Bounds on the charge gap of divinyl ether in the Pariser–Parr–Pople model

The molecule is C₄H₆O, with the SMILES C=COC=C. Its five heavy atoms, numbered in that order, have one π orbital each, and the four bonds are 1–2–3–4–5. The Hamiltonian is H = −t Σ hᵢⱼ + Σ εᵢnᵢ + U Σ nᵢ↑nᵢ↓ + Σ Vᵢⱼ(nᵢ − zᵢ)(nⱼ − zⱼ), where hᵢⱼ = Σσ (c†ᵢσ cⱼσ + h.c.) hops along a bond. Here t = 2.4 eV and U = 8 eV. The site energy εᵢ is −10 eV on oxygen 3, and 0 elsewhere. The core charge zᵢ is 2 on atom 3, and 1 elsewhere. The geometry is idealized as flat, with bonds of 1.4 Å and 120° angles; 1–2–3–4 and 2–3–4–5 are trans. The last sum has each pair of atoms once. At r Å apart, Vᵢⱼ is the screened form U/(2√(1 + 0.6117r²)) rounded to 0.01 eV, which at the shortest distances gives 2.70 eV at 1.40 Å, 1.87 eV at 2.42 Å and 1.31 eV at 3.70 Å.

E(N) is the lowest energy of this finite lattice model with N π electrons and any spin. We bound Δ = E(7) + E(5) − 2E(6), the model's ionization energy less its electron affinity.

Bounds are rounded outwards (lower ones down, upper ones up). Differences and percentages come from the printed numbers.

The Hückel levels are −11.090, −2.400, −1.798, 2.400 and 2.888 eV, so six free electrons close a shell below a gap of 4.198 eV. Atom by atom, the frontier orbitals are (0.55, 0.41, −0.24, 0.41, 0.55) at −1.798 eV and (0.50, −0.50, 0, 0.50, −0.50) at 2.400 eV. The interaction alone is least for occupations such as 11111, 12111 and 12121, with 5, 6 and 7 electrons.

energy | N = 5 | N = 6 | N = 7 | second difference
free electrons | −28.778 | −30.576 | −28.176 | 4.198
least interaction energy | 0 | 5.3 | 12.47 | 1.87
best determinant found (upper bounds) | −19.572 | −17.808 | −10.116 | 5.928
numerical eigenvector (upper bounds) | −20.256 | −19.015 | −10.664 | 7.110

The numerical eigenvectors have spins 1/2, 0 and 1/2. To prove Δ > 0, lower bounds on E(5) and E(7) must add up to more than 2×(−19.015) = −38.030 eV. For each N we minimize ⟨H⟩ over moments for which ⟨A†B⟩ is a positive semidefinite matrix and ⟨A†(Σnᵢ − N)⟩ = 0, averaging over the symmetry (1↔5, 2↔4), and verify the dual solution in interval arithmetic. For N = 5 and 7 every multiplet has a member with total Sᶻ = ½, so that is fixed too. Operators that lead to an impossible sector are set to annihilate the state. Rung 0 draws A and B from 1, cᵢσ, nᵢ, nᵢ↑nᵢ↓, cᵢ↑cᵢ↓ and the spins Sᵢ, and each later rung adds a family, all together with adjoints, spin-rotated images and i ↔ j.

rung | added | most moments | seconds | E(5) ≥ | E(6) ≥ | E(7) ≥ | Δ ≥ | Δ ≤
0 | – | 81 | 0.2 | −23.580 | −22.802 | −12.833 | 1.617 | 14.684
1 | nᵢ↓cᵢ↑ on the 5 atoms | 113 | 0.2 | −21.154 | −19.304 | −11.583 | 5.293 | 7.688
2 | c†c and cc on all 10 pairs (the D, Q and G conditions) | 319 | 1.6 | −20.286 | −19.023 | −10.665 | 7.079 | 7.126

Rung 0 is the first to prove Δ > 0. By the last, six electrons are favoured over both 5 and 7 for every chemical potential between −19.015 + 20.286 = 1.271 and −10.665 + 19.015 = 8.350 eV. From rung 1 on, the interaction provably widens the free gap of 4.198 eV. Rung 2 shows that the determinants' 5.928 eV is too low. The last brackets on the three energies are 0.030, 0.008 and 0.001 eV wide, which makes that on Δ 0.047 eV wide, or 0.66% of the trial states' |Δ|.

Rung 2 gives these bounds when it is told less about the sector.

rung 2 with | E(5) ≥ | E(6) ≥ | E(7) ≥ | Δ ≥ | Δ ≤
no condition on Sᶻ | −20.419 | −19.023 | −10.764 | 6.847 | 7.126
only ⟨Σnᵢ⟩ = N | −20.422 | −19.023 | −10.768 | 6.840 | 7.126

These are some of the last rung's uncertified moments, with the symmetry-averaged trial states' in brackets.

moment | N = 5 | N = 6 | N = 7
⟨n₁⟩ | 0.854 (0.852) | 1.064 (1.063) | 1.343 (1.343)
⟨n₂⟩ | 0.851 (0.851) | 1.009 (1.008) | 1.235 (1.235)
⟨n₃⟩ | 1.588 (1.593) | 1.855 (1.857) | 1.843 (1.843)
Σ⟨nᵢ↑nᵢ↓⟩ | 0.963 (0.979) | 1.495 (1.497) | 2.248 (2.248)